Certified correlations of a spin-(½, ½, ½, ½, 1) Heisenberg strip with five sites, one hexagon and one pendant spin per cell

Each cell n ∈ ℤ has spins aₙ, bₙ, cₙ, dₙ and fₙ of lengths ½, ½, ½, ½ and 1 (ħ = 1), and

H = Σₙ [aₙ·bₙ + aₙ·dₙ + dₙ·aₙ₊₁ + 0.5 bₙ·cₙ + bₙ·fₙ + fₙ·bₙ₊₁].

Bound the mean of O = bₙ·dₙ, averaged over n, in every ground state, and then other correlations.

Bounds, including those on probabilities, are rounded outwards (lower ones down, upper ones up). Widths and probabilities come from the printed bounds.

The spectrum of O runs from −0.75 to 0.25. A matrix-product state of bond dimension χ = 48 has energy at most U = −2.5989 per cell. A ground state of H is a trial state for H + tΣₙO, so if that operator's energy is at least L(t), then t⟨O⟩ ≥ L(t) − U.

For t = 0.5, that operator is the sum of the translates of

K = a₂·b₂ + a₂·d₂ + d₁·a₂ + 0.5 b₂·c₂ + b₂·f₂ + f₁·b₂ + 0.5 b₂·d₂.

The lowest sectors of K begin at −2.421 for total spin ½, −2.644 for 3/2 and −2.647 for 5/2. So ⟨O⟩ ≥ (−2.647 + 2.5989)/0.5 ≥ −0.097.

Averaged over translations, any state's density matrix on the consecutive sites f₁, a₂, b₂, c₂, d₂, f₂, a₃, b₃, c₃, d₃ (written f₁…d₃) has equal marginals on its first and last five spins. Minimizing the energy over all such matrices, at round values of t picked with hindsight from the optimization below, gives:

t | L(t) | ⟨O⟩
−10 | −5.008 | ≤ 0.241
−5 | −3.788 | ≤ 0.238
−2 | −3.088 | ≤ 0.245
0.5 | −2.630 | ≥ −0.063
1 | −2.612 | ≥ −0.014
2 | −2.787 | ≥ −0.095

With t optimized for each side, and shown rounded, the interval closes as follows. Each row rests on separate certificates, which are not printed. At infinite t, H drops out, which leaves a bound on O alone, such as an end of its spectrum. Widths are fractions of the operator's spectral range.

best cluster tried of each length, by L(0) | L(0) | best t (lower, upper) | ⟨O⟩ | width | time
d₁…f₂ | −2.750 | 0.553, −∞ | −0.080 to 0.25 | 33% | 0.2 s
d₁…a₃ | −2.703 | 0.937, −5.0 | −0.052 to 0.241 | 29% | 0.4 s
c₁…a₃ | −2.698 | 0.909, −4.4 | −0.047 to 0.239 | 29% | 1 s
f₁…d₃ | −2.692 | 0.915, −4.2 | −0.012 to 0.238 | 25% | 2 s

Without any U, f₁…d₃ allows −0.75 to 0.25; with U = −1.87499 (χ = 1), −0.438 to 0.25; with U = −2.294 (χ = 2), −0.243 to 0.25; with U = −2.581 (χ = 4), −0.031 to 0.242.

The same method bounds other means. The last two columns, from the density matrix that gives L(0) and from the trial state, are uncertified.

operator | spectral range | proved on f₁…d₃ | width | at L(0) | trial state
aₙ·bₙ | 1 | −0.389 to −0.008 | 38% | −0.204 | −0.249
aₙ·dₙ | 1 | −0.675 to −0.188 | 49% | −0.469 | −0.421
bₙ·cₙ | 1 | −0.432 to 0.006 | 44% | −0.237 | −0.260
bₙ·fₙ | 1.5 | −0.899 to −0.460 | 29% | −0.715 | −0.689
cₙ·dₙ | 1 | −0.395 to 0.127 | 52% | −0.121 | −0.179
dₙ·fₙ | 1.5 | −0.658 to 0.070 | 49% | −0.325 | −0.396
fₙ·aₙ₊₁ | 1.5 | −0.060 to 0.473 | 36% | 0.291 | 0.360
aₙ·cₙ | 1 | −0.140 to 0.244 | 38% | 0.117 | 0.172
bₙ·dₙ | 1 | −0.012 to 0.238 | 25% | 0.152 | 0.175

These averages over n have consequences. The spins bₙ and fₙ add up to ½ with mean probability 64.0 to 93.3%. The signs of ⟨bₙ·cₙ⟩, ⟨cₙ·dₙ⟩, ⟨dₙ·fₙ⟩, ⟨fₙ·aₙ₊₁⟩, ⟨aₙ·cₙ⟩ and ⟨bₙ·dₙ⟩ stay open.